Magnetization steps of spins 1/2 on a trivalent cage of 3 quadrilaterals, 6 pentagons and 1 hexagon

All 16 sites have spin s = 1/2. H = Σ J Sᵢ·Sⱼ over 24 bonds:
J = 1 on the path 1–2–…–16, 1–4, 1–7, 2–9, 3–15, 5–16, 6–12, 8–11, 10–14, 13–16
Bound the lowest energy E(S) of each total spin. With M the total Sᶻ, which M are provably the ground state's in H − hM?

Bounds on E(S) are rounded outwards (lower ones down, upper ones up), and the largest ε is rounded up. Gaps come from the printed bounds.

The polarized state has E(8) = 24×0.25 = 6. A magnon Σ uᵢS⁻ᵢ lowers this by ε if εuᵢ = Σⱼ J sⱼ(uᵢ − uⱼ). Here Σⱼ J sⱼ is 1.5 on every site, which leads to ε(ε² − (9/2)ε + 19/4)(ε³ − (9/2)ε² + (23/4)ε − 2)(ε⁵ − (15/2)ε⁴ + 21ε³ − (217/8)ε² + (127/8)ε − 103/32)² = 0. The largest ε is the top root of ε² − (9/2)ε + 19/4, just under 2.8091. Magnons are bosons whose hard cores and SᶻSᶻ repulsion (J > 0) only raise the energy, so E(8 − k) ≥ 6 − 2.8091k, and ε is the saturation field.

For S = 3, split H − 2M into solvable pieces, whose minima add up to a lower bound. S(A) sums the spins on the sites A, and a ⊗ b → c gives the sizes of two spins and of their sum. M′ is a piece's own M:
  (2/3) S₁·S₇ − (2/3)M′ is least at 1/2 ⊗ 1/2 → 0: (2/3)×(−3/4) − (2/3)×0 = −1/2; likewise S₄·S₅, S₅·S₁₆, S₇·S₈, S₁₁·S₁₂ and S₁₂·S₁₃
  S₂·S₉ − M′ is least at 1/2 ⊗ 1/2 → 0: −3/4 − 1×0 = −3/4; likewise S₃·S₁₅ and S₁₀·S₁₄
  (2/9) S₅·S(4,6) − (1/3)M′ is least at 1/2 ⊗ 1 → 1/2: (2/9)×(−1) − (1/3)×(1/2) = −7/18; likewise S₅·S(6,16), S₇·S(1,6), S₇·S(6,8), S₁₂·S(6,11) and S₁₂·S(6,13)
  (1/9) S₅·S(4,6,16) is least at 1/2 ⊗ 3/2 → 1: (1/9)×(−5/4) = −5/36; likewise S₇·S(1,6,8) and S₁₂·S(6,11,13)
  (4/9) S₆·S(5,7,12) is least at 1/2 ⊗ 3/2 → 1: (4/9)×(−5/4) = −5/9
  S(1,3)·S(2,4) − M′ is least at 1 ⊗ 1 → 0: −2 − 1×0 = −2; likewise S(8,10)·S(9,11) and S(13,15)·S(14,16)
Bonds in several pieces get their full J: 2/3 + 2/9 + 1/9 = 1 on 1–7; 4/9 + 2×2/9 + 1/9 = 1 on 5–6 (and bonds equivalent by symmetry). The pieces' fields total 1 + 2/3 + 1/3 = 2 on 1, 4, 8, 11, 13, 16; 2×1 = 2 on 2, 3, 9, 10, 14, 15; 2×2/3 + 2×1/3 = 2 on 5, 7, 12; 6×1/3 = 2 on 6. The sum is −6×1/2 − 3×3/4 − 6×7/18 − 3×5/36 − 5/9 − 3×2 = −131/9, so at M = S, E(S) ≥ −131/9 + 2S.

A moment bound minimizes ⟨H⟩ requiring only ⟨O†O⟩ ≥ 0 for spin polynomials O of a given degree, and that S² acts as S(S+1) in the moments used. From degree 2 it also uses two facts about a sector's lowest state: ⟨[H, Sᵢ·Sⱼ×Sₖ]⟩ = 0, and ⟨[O, [H, O]]⟩ ≥ 0 for O = Σ c Sᵢ·Sⱼ. At S = 3 the sizes are 24 (<0.1 s) and 969 (4 s) moments. Certified bounds on E(S), with the pieces retuned for each S:
S | multiplets | magnons ≥ | pieces ≥ | degree 1 ≥ | degree 2 ≥ | trial ≤
7 | 15 | 3.190 | 3.000 | −5.052 | 3.162 | 3.191
6 | 104 | 0.381 | 0.000 | −7.410 | 0.314 | 0.593
5 | 440 | −2.428 | −3.000 | −9.432 | −2.258 | −1.829
4 | 1260 | −5.237 | −6.000 | −11.116 | −4.497 | −3.955
3 | 2548 | −8.046 | −8.556 | −12.463 | −6.247 | −5.651
2 | 3640 | −10.855 | −10.000 | −13.474 | −7.497 | −7.100
1 | 3432 | −13.664 | −10.000 | −14.148 | −8.229 | −7.956
0 | 1430 | −16.473 | −10.000 | −14.455 | −8.444 | −8.099

Relative to the spectrum's width, about 6 + 8.099 = 14.099, the worst gaps to the trial energies are 59% for magnons (at S = 0), 21% for pieces (at S = 3), 58% for degree 1 (at S = 7) and 4.2% for degree 2 (at S = 3).

M = S is lowest wherever its trial energy − hS is below the lower bound − hS′ of every other spin S′. That proves no step below saturation.